The first electron miniband of an InGaAs-based superlattice with seven layers in 16.2 nm

At zero in-plane momentum, an electron's envelope u(z) has H = −(d/dz) p (d/dz) + V, with p = (38.1/m) meV nm² for a relative mass m. These model layers repeat without end:

layer | material | d (nm) | V (meV) | m
1 | In0.52Al0.48As | 1 | 520 | 0.075
2 | In0.53Ga0.47As | 3.5 | 0 | 0.043
3 | InP | 2.5 | 240 | 0.08
4 | In0.52Al0.48As | 1.2 | 520 | 0.075
5 | In0.53Ga0.47As | 3.5 | 0 | 0.043
6 | In0.52Al0.48As | 1 | 520 | 0.075
7 | InP | 3.5 | 240 | 0.08

Enclose miniband 1 for all Bloch vectors, in meV.

All bounds are rounded outwards (lower ones down, upper ones up). Widths, gaps and percentages come from the printed bounds.

A free (Neumann) cut lets u jump, so it can only lower the levels. A hard (Dirichlet) one forces u = 0, and can only raise them. Neither leaves any dependence on the Bloch vector. Cutting all seven interfaces leaves boxes with levels V + p(jπ/d)², from j = 0 if free and j = 1 if hard. Here p ≈ 508, 886, 476, 508, 886, 508, 476 and pπ²/d² ≈ 5014, 714, 752, 3482, 714, 5014, 384. Rounded outwards, the free levels start 0, 0 and the hard ones 624, 714.

Cutting through the middles of layers 1, 4 and 6 leaves three wells.

between layers | lowest free levels ≥ | lowest hard levels ≤
1 and 4 | 109.0 | 196.0, 652.7
4 and 6 | 105.2, 636.7 | 325.9
6 and 1 | 294.6 | 482.9

Sorted, these put miniband 1 in [105.2, 196.0] and miniband 2 above 109.0, which doesn't separate them.

Each level is certified by a count. A layer's solution with end values u and w gives ⟨H − E⟩ = a(u² + w²) − 2buw, where q = √(|E − V|/p), a = pq cot qd and b = pq/sin qd (hyperbolic if E < V). Adding these forms gives an exact Schur complement, a cyclic matrix in which neighbouring interfaces couple by −b (the last by +b if u is antiperiodic). So the levels below E number Σ ⌊qd/π⌋, over layers with E > V, plus that matrix's negative pivots (Wittrick–Williams).

By Floquet theory the bottom of miniband 1 is the first periodic level. At E = 138, with p and q unrounded in the later columns:

layer | E − V | q | qd | a | b
1 | −382 | 0.8672 | 0.867 | 629.375 | 449.508
2 | 138 | 0.3946 | 1.381 | 67.077 | 356.053
3 | −102 | 0.4628 | 1.157 | 268.768 | 153.813
4 | −382 | 0.8672 | 1.041 | 566.129 | 355.593
5 | 138 | 0.3946 | 1.381 | 67.077 | 356.053
6 | −382 | 0.8672 | 0.867 | 629.375 | 449.508
7 | −102 | 0.4628 | 1.620 | 238.379 | 90.814

From the interface before layer 1, the diagonal is 867.754, 696.452, 335.845, 834.897, 633.206, 696.452, 867.754 and the corner entry −90.814. These rounded entries have pivots 868, 464, 62.4, 456, 356, 340, 9.3, of the same signs as the exact ones, so the count is 0 + 0 = 0 and the bottom is above 138.

The top of miniband 1 is the first antiperiodic level. At E = 141.4:

layer | E − V | q | qd | a | b
1 | −378.6 | 0.8633 | 0.863 | 628.344 | 449.986
2 | 141.4 | 0.3995 | 1.398 | 61.712 | 359.298
3 | −98.6 | 0.4550 | 1.138 | 266.352 | 154.872
4 | −378.6 | 0.8633 | 1.036 | 564.939 | 356.127
5 | 141.4 | 0.3995 | 1.398 | 61.712 | 359.298
6 | −378.6 | 0.8633 | 0.863 | 628.344 | 449.986
7 | −98.6 | 0.4550 | 1.593 | 235.404 | 91.962

From the interface before layer 1, the diagonal is 863.748, 690.056, 328.064, 831.291, 626.651, 690.056, 863.748 and the corner entry 91.962. These rounded entries have pivots 864, 456, 44.7, 295, 197, 34.1, −134, of the same signs as the exact ones, so the count is 0 + 1 = 1 and the top is below 141.4.

Bisecting on the same count gives the levels for each choice of cut:

cut at | bottom ≥ | top ≤ | excess over the last row's width | time
every interface | 0 | 624 | 1.9×10⁴% | –
every barrier | 105.2 | 196.0 | 2652% | 0.2 s
middle of layer 1 only | 110.0 | 164.9 | 1564% | 0.1 s on average
middle of layer 2 only | 119.3 | 170.3 | 1445% | –
middle of layer 3 only | 119.4 | 169.9 | 1430% | –
middle of layer 4 only | 136.32 | 145.27 | 171% | –
middle of layer 5 only | 137.22 | 142.91 | 72% | –
middle of layer 6 only | 128.4 | 141.9 | 309% | –
middle of layer 7 only | 137.15 | 142.71 | 68% | –
no cut | 138.07 | 141.37 | – | 80 ms

The free cut in layer 1 loses about 28 at the bottom. Adding γu² just after it and subtracting γu² just before it changes nothing in the uncut crystal, but makes the bound 128.23 at γ = 160, 137.98 at γ = 320 and −360.40 at γ = 630 meV nm. These γ are chosen from the uncut crystal's edge state, as about half, once and twice its p(du/dz)/u ≈ 315 there.

With no cut, the bottom is also at most 138.08 and the top at least 141.36, so the width lies in [3.28, 3.30]. Miniband 2 starts in [172.34, 172.35], so the gap above lies in [30.97, 30.99].